One qubit and two modes with transverse coupling

With Pauli matrices X, Y, Z and untruncated oscillators a and b, in units of a's quantum,
H = Z + a†a + 0.5b†b + 0.4X(a + a†) + 0.4X(b + b†).
Bound the ground energy E from below, by sums of squares and by constraints on the ground state's moments.

Bounds are rounded outwards (lower ones down, upper ones up). Gaps and percentages come from the printed numbers, unless stated otherwise.

H is real and commutes with Z(−1)^(a†a + b†b). A Ritz state with up to 8 quanta gives E ≤ −1.13663782, which is S ≈ 0.137 below the uncoupled level at −1.000. Dropping the squares A†A with A = 0.4X + a and 0.5A†A with A = 0.8X + b leaves −0.48 + Z, so E ≥ −1.4800, a gap of 2.5 S.

Any other squares A†A may be dropped too, if what remains acts on the qubit alone. Letting A combine a, a†, b, b† and qubit operators of the same symmetry gives −1.1513, closing 96% of that gap. Further terms in A, the best pair first:
Zb and Zb†: −1.1410, 99% closed (in their place, the pair with Za would reach about −1.1440).
Za and Za†: −1.1385, 99% closed.

Pruned and rounded, such a certificate is H = R + Σ Qᵢⱼvᵢ†vⱼ, with Q positive semidefinite and given by its lower triangle:
v = (X, iY, a, a†, Zb, Zb†),
Q = [0.509; −0.5, 0.546; 0.286, −0.118, 0.966; 0.114, −0.118, 0, 0.034; −0.143, 0.252, 0.044, −0.013, 0.44; −0.143, 0.148, 0.013, −0.044, 0, 0.06].
Expanding reproduces H's terms with oscillators, here up to adjoints:
Xa: 0.286 + 0.114 = 0.4
Xb: 0.252 + 0.148 = 0.4
a†a: 0.966 + 0.034 = 1
b†b: 0.44 + 0.06 = 0.5
iYa: 0.118 − 0.118 = 0
iYb: 0.143 − 0.143 = 0
Zab: 0.013 − 0.013 = 0
Zb†a: 0.044 − 0.044 = 0
What remains is R = −1.149, so E ≥ −1.149. This short version closes 96% of the first gap.

Allowing every A that is linear in the oscillators is the same as minimizing ⟨H⟩ over moments of degree 2 with all ⟨A†A⟩ ≥ 0, and gives −1.1385. An eigenstate also has ⟨[H, O]⟩ = 0, which that optimum violates. Of the most violated cases, these four gain most, with shares from unrounded bounds:
[H, Xb] = −0.4 − 0.5Xb + 2iYb has the mean 0.0090. Imposed alone, it closes 2.6% of what is left.
[H, iYb] = −0.4Z + 2Xb − 0.5iYb − 0.8(Zab + Za†b + Zb² + Zb†b) has the mean 0.0093. Imposed alone, it closes under 1% of what is left.
[H, Xa] = −0.4 − Xa + 2iYa has the mean 0.0059. Imposed alone, it closes under 1% of what is left.
[H, iYa] = −0.4Z + 2Xa − iYa − 0.8(Za² + Za†a + Zab + Zb†a) has the mean 0.0057. Imposed alone, it closes under 1% of what is left.
A ground state has ⟨O†[H, O]⟩ ≥ 0 as well, since O cannot lower its energy. The cases that limit the fourth moments are
O = a²: ⟨0.8Xa†²a + 2a†²a²⟩ ≤ 0.
O = ab: ⟨0.4(Xa†b†a + Xa†b†b) + 1.5a†b†ab⟩ ≤ 0.
O = b²: ⟨0.8Xb†²b + b†²b²⟩ ≤ 0.

In the table O runs over the products whose commutator fits the degree, and ⟨Oᵢ†[H, Oⱼ]⟩ is a positive matrix.
constraints | moments | lower bound | gap/S | time
degree 2: squares | 17 | −1.1385 | 0.014 | 9 ms
and [H, O] | 17 | −1.13738 | 0.0054 | 10 ms
and O†[H, O] | 17 | −1.13738 | 0.0054 | 20 ms
degree 4: squares alone | 75 | −1.1385 | 0.014 | 30 ms
and O†[H, O] for O = a², ab, b² | 75 | −1.136663 | 1.8e-4 | 30 ms
and [H, O] | 75 | −1.1366468 | 6.6e-5 | 30 ms
and O†[H, O] | 75 | −1.13663784 | 1.5e-7 | 60 ms
Squares of degree 4 alone gain nothing, as their quartic terms cannot cancel. The solver's residuals are bounded with the ground state's ‖aᵏψ‖ ≤ 0.4ᵏ and ‖bᵏψ‖ ≤ 0.8ᵏ, which follow from taking those powers for O. Maximizing ⟨H⟩ under the last row's constraints gives E ≤ −1.1366378 with no trial state.

With ⟨H⟩ held below the Ritz bound, the sixth row encloses these moments of the equal mixture of ground states:
moment | first row's optimum (uncertified) | proved
⟨Z⟩ | −0.882 | [−0.8874, −0.8873]
⟨Xa⟩ | −0.175 | [−0.1696, −0.1695]
⟨Xb⟩ | −0.246 | [−0.2337, −0.2336]
⟨a²⟩ | 0.070 | [0.0678, 0.0679]
⟨a†a⟩ | 0.038 | [0.0349, 0.0350]
⟨b†b⟩ | 0.085 | [0.0766, 0.0767]